Forces and potentials from energy bounds for ¹Σ⁺ and ³Σ⁺ in OB¹¹⁺ at R = 1 bohr

Two electrons move in the continuum around fixed nuclei: O and B are a distance R apart, where R = 1. In atomic units Ĥ = h₁ + h₂ + 1/r₁₂, with h = −∇²/2 − 8/r_O − 5/r_B. Energies omit the nuclear repulsion, 40/1 = 40. The point group is C∞v, of whose rotations about the z axis only multiples of 45° are used to sort the states. In each of the sectors ¹Σ⁺ (totally symmetric) and ³Σ⁺, the levels are E₀ ≤ E₁ ≤ …, with each multiplet counted once. What does an enclosure of E₀ prove about the exact state?

Bounds are rounded outwards (lower ones and ρ down, upper ones up), and the factor 2λ + 2c − s is rounded up. Relative widths come from the printed numbers.

Certified lower bounds on the levels of h include −37.039 (1σ), −20.740 (2σ), −13.339 (3σ) and −11.646 (4σ). Their sums bound the levels of Ĥ, as the repulsion is positive. Bazley's projection, 1/r₁₂ ≥ (Q r₁₂ Q)⁻¹ with Q spanned by the pairs of 26 orbitals, restores part of it:

sector | some low configurations without repulsion | Bazley's E₀ ≥ | Bazley's E₁ ≥
¹Σ⁺ | (1σ)² −74.078, 1σ 2σ −57.779, 1σ 3σ −50.378 | −69.755 | −56.684
³Σ⁺ | 1σ 2σ −57.779, 1σ 3σ −50.378, 1σ 4σ −48.685 | −56.704 | −48.734

A normalized ψ of K correlated Gaussians has λ = ⟨Ĥ⟩ and r = (Ĥ − λ)ψ. Even with half its kinetic energy, h is certified to stay above −77. So with T the electrons' kinetic energy and any s > 0, Ĥ + c ≥ (T + s)/2 for c = 154 + s/2. Given ρ ≤ E₁ and μ ≥ ⟨r|(Ĥ + c)⁻¹|r⟩, the weighted Temple inequality bounds λ − E₀ by ε = μ(ρ + c)/(ρ − λ). Where Bazley's bound on E₀ is closer, ε is the distance to that. The part χ of ψ orthogonal to the exact state lies above ρ and has ⟨χ|Ĥ − E₀|χ⟩ ≤ ε, so ‖χ‖² ≤ b = ε/(ρ − λ) and ⟨χ|T|χ⟩ ≤ τ = 2ε + (2λ + 2c − s)b. By hydrogen's inequality ⟨χ|1/r|χ⟩ ≤ ‖χ‖‖∇χ‖, its 1/r₁₂ is at most √(bτ), and its Σ1/r over both electrons twice that. For an operator A ≥ 0, √⟨A⟩ obeys the triangle inequality, so the exact mean lies between the two values (√⟨ψ|A|ψ⟩ ± √⟨χ|A|χ⟩)², once the larger is divided by 1 − b. Each step is rounded outwards, with μ covering the rounding of λ, and each ± has one more unit in its last digit for the rounding of the root before it.

¹Σ⁺ has ρ = −56.69, s = 50 and c = 179. Some smaller bases give:

K | λ | μ | ε | b | τ | √(T in ψ) ± √τ | exact T
16 | −69.1909 | 0.00976 | 0.0955 | 0.00764 | 1.49 | 7.68 ± 1.24 | [41, 81]
32 | −69.19480 | 0.000884 | 0.00865 | 0.000692 | 0.135 | 7.683 ± 0.369 | [53, 65]
64 | −69.195132 | 5.31×10⁻⁵ | 0.000520 | 4.16×10⁻⁵ | 0.00810 | 7.6825 ± 0.0901 | [57.6, 60.5]

At K = 128 (8.3 s), λ = −69.1951492 and μ = 5.06×10⁻⁶. Rounding up, ε = 0.0000495, b = 0.0000495/12.5051492 = 3.96×10⁻⁶, τ = 2·0.0000495 + 169.61·3.96×10⁻⁶ = 0.000771 and √(bτ) = 5.53×10⁻⁵.

A | mean in ψ | its root ± √(bound in χ) | exact mean | relative width
T | 59.02096 | 7.6825 ± 0.0279 | [58.59, 59.46] | 1.5%
1/r₁₂ | 4.678291 | 2.16294 ± 0.00745 | [4.646, 4.711] | 1.4%
Σ1/r_O | 15.35144 | 3.9181 ± 0.0107 | [15.26, 15.44] | 1.2%
Σ1/r_B | 2.01658 | 1.4201 ± 0.0107 | [1.986, 2.048] | 3.1%

³Σ⁺ has ρ = −48.74, s = 50 and c = 179. Some smaller bases give:

K | λ | μ | ε | b | τ | √(T in ψ) ± √τ | exact T
32 | −56.672 | 0.00641 | 0.032 | 0.00404 | 0.851 | 6.660 ± 0.924 | [32, 58]
64 | −56.67524 | 0.000505 | 0.00829 | 0.00105 | 0.221 | 6.660 ± 0.472 | [38, 51]
128 | −56.675433 | 3.83×10⁻⁵ | 0.000629 | 7.93×10⁻⁵ | 0.0167 | 6.660 ± 0.131 | [42.6, 46.2]

At K = 256 (30 s), λ = −56.675445 and μ = 8.47×10⁻⁶. Rounding up, ε = 0.000140, b = 0.000140/7.935445 = 1.77×10⁻⁵, τ = 2·0.000140 + 194.65·1.77×10⁻⁵ = 0.00373 and √(bτ) = 0.000257.

A | mean in ψ | its root ± √(bound in χ) | exact mean | relative width
T | 44.36081 | 6.6604 ± 0.0612 | [43.5, 45.2] | 3.8%
1/r₁₂ | 1.06851 | 1.0337 ± 0.0162 | [1.035, 1.103] | 6.4%
Σ1/r_O | 9.08133 | 3.0135 ± 0.0228 | [8.94, 9.22] | 3.1%
Σ1/r_B | 5.89082 | 2.4271 ± 0.0228 | [5.78, 6.01] | 3.9%

The total energy E is E₀ ∈ [λ − ε, λ] plus the centres' own 40. The virial theorem gives the force on a uniform stretch, −R dE/dR = E + ⟨T⟩:

state | E | E + ⟨T⟩ | dE/dR | the frame tends to
¹Σ⁺ | [−29.1952, −29.1951] | [29.3948, 30.2649] | [−30.27, −29.39] | expand
³Σ⁺ | [−16.6756, −16.6754] | [26.8244, 28.5246] | [−28.6, −26.8] | expand

The exact means are ordered as follows.
T: ³Σ⁺ < ¹Σ⁺
1/r₁₂: ³Σ⁺ < ¹Σ⁺
Σ1/r_O: ³Σ⁺ < ¹Σ⁺
Σ1/r_B: ¹Σ⁺ < ³Σ⁺